N–H stretches of cyclopropanecarboxamide with 4 quanta

In cyclopropanecarboxamide (SMILES NC(=O)C1CC1), with the dihedral O–C–C–H near 180°, take 2 N–H bonds that share their N atom, namely those of the NH₂ group, and no other motion. With Δrᵢ a bond's extension and Morse parameters a = (2.13, 2.12) Å⁻¹, let xᵢ = aᵢΔrᵢ ∈ ℝ, pᵢ = −i∂/∂xᵢ and yᵢ = 1 − exp(−xᵢ). Masses, angles and B3LYP/def2-SVP force constants, rounded, give in cm⁻¹

H = 81.3p₁² + 80.6p₂² − 5.3p₁p₂ + 41600(y₁² + y₂²) − 560y₁y₂.

With eigenvalues E₀ ≤ E₁ ≤ … counted by multiplicity, enclose the cluster E₁₀ to E₁₄, in which the bonds share 4 quanta. All claims are about this model, not about experiment.

Bounds, including derived ones and the highest Ritz value, are rounded outwards (lower ones down, upper ones up), and the fraction paid for each cross term is rounded up. Percentages come from the printed numbers.

Uncoupled, the Morse levels are 3678.086(v + ½) − 81.3(v + ½)² for bond 1 and 3662.218(v + ½) − 80.6(v + ½)² for bond 2. In products of those states the cluster's diagonal energies are 16713.6 for |40⟩; 17183.6 for |31⟩; 17332.1 for |22⟩; 17158.9 for |13⟩; 16664.1 for |04⟩. Moving one quantum gives elements such as ⟨40|H|31⟩ = −120.6, ⟨31|H|22⟩ = −148.4, ⟨22|H|13⟩ = −148.5 and ⟨13|H|04⟩ = −120.7; for harmonic bonds 1 and 2 with a single quantum it would be −2.65·22.67 − 280/22.67 = −72.4, where 22.67 is the geometric mean of √(41600/81.3) and √(41600/80.6). The eigenvalues of this block are the usual local-mode estimate, and are not bounds.

To count levels, pay for each cross term out of its two squares (2|ab| ≤ a² + b²). That leaves 0.967 of the pᵢ² terms and 0.993 of the yᵢ² terms, so H is at least a sum of Morse oscillators with levels 3604.208(v + ½) − 78.6171(v + ½)² for bond 1 and 3588.658(v + ½) − 77.9402(v + ½)² for bond 2. It gives E₁₀ ≥ 16353.1, which is 279 too low. But it has just 15 states with at most 4 quanta, and the lowest of the others, |05⟩, proves E₁₅ ≥ 19162.3.

That is 1682 above the highest Ritz value in those 15 products, 17479.95, so Temple's inequality, with that Ritz vector's variance, gives E₁₄ ≥ 17470.36. For the other levels it would divide by spacings inside the cluster. Lehmann's method needs only the outer gap: if (H − λ)(H − 19162.3) is negative on a j-dimensional space, then E_(15−j) > λ. The table gives the distance between Lehmann's and Ritz's bounds before rounding (but with their floating-point margins), for three levels and for the widest in the cluster, which is also given relative to the cluster's spread of 845.

quanta in the basis | functions | E₀ | E₁₀ | E₁₄ | widest | widest/spread | time
≤ 4 | 15 | 9.0×10⁻⁵ | 4.2 | 9.6 | 11 | 1.3% | 20 ms
≤ 6 | 28 | 1.8×10⁻⁶ | 0.83 | 0.46 | 1.9 | 0.22% | 30 ms
≤ 8 | 45 | 5.3×10⁻⁷ | 0.027 | 0.014 | 0.048 | 0.0057% | 40 ms
≤ 10 | 66 | 6.1×10⁻⁷ | 0.0014 | 0.00061 | 0.0018 | 0.00021% | 50 ms

The best enclosures are 3629.10168 ≤ E₀ ≤ 3629.10169 and the following. The last column is the Ritz state's weight on products with all quanta in one bond, uncertified.

level | enclosure | block's eigenvalue | which is | weight
E₁₀ | [16632.1177, 16632.1193] | 16633.32 | too high | 0.93
E₁₁ | [16680.3004, 16680.3020] | 16681.55 | too high | 0.93
E₁₂ | [17048.1382, 17048.1401] | 17050.55 | too high | 0.07
E₁₃ | [17205.6442, 17205.6456] | 17208.20 | too high | 0.05
E₁₄ | [17476.7146, 17476.7153] | 17478.65 | too high | 0.01

The same calculation encloses the lower clusters. The lowest 2 levels of a cluster span [136.09, 136.10] with 1 quantum, [81.405, 81.406] with 2, [46.339, 46.340] with 3 and [48.181, 48.185] with 4.

Gaps and ratios use the printed bounds unless stated. Intermediate decimals and uncertified values are each rounded from full precision.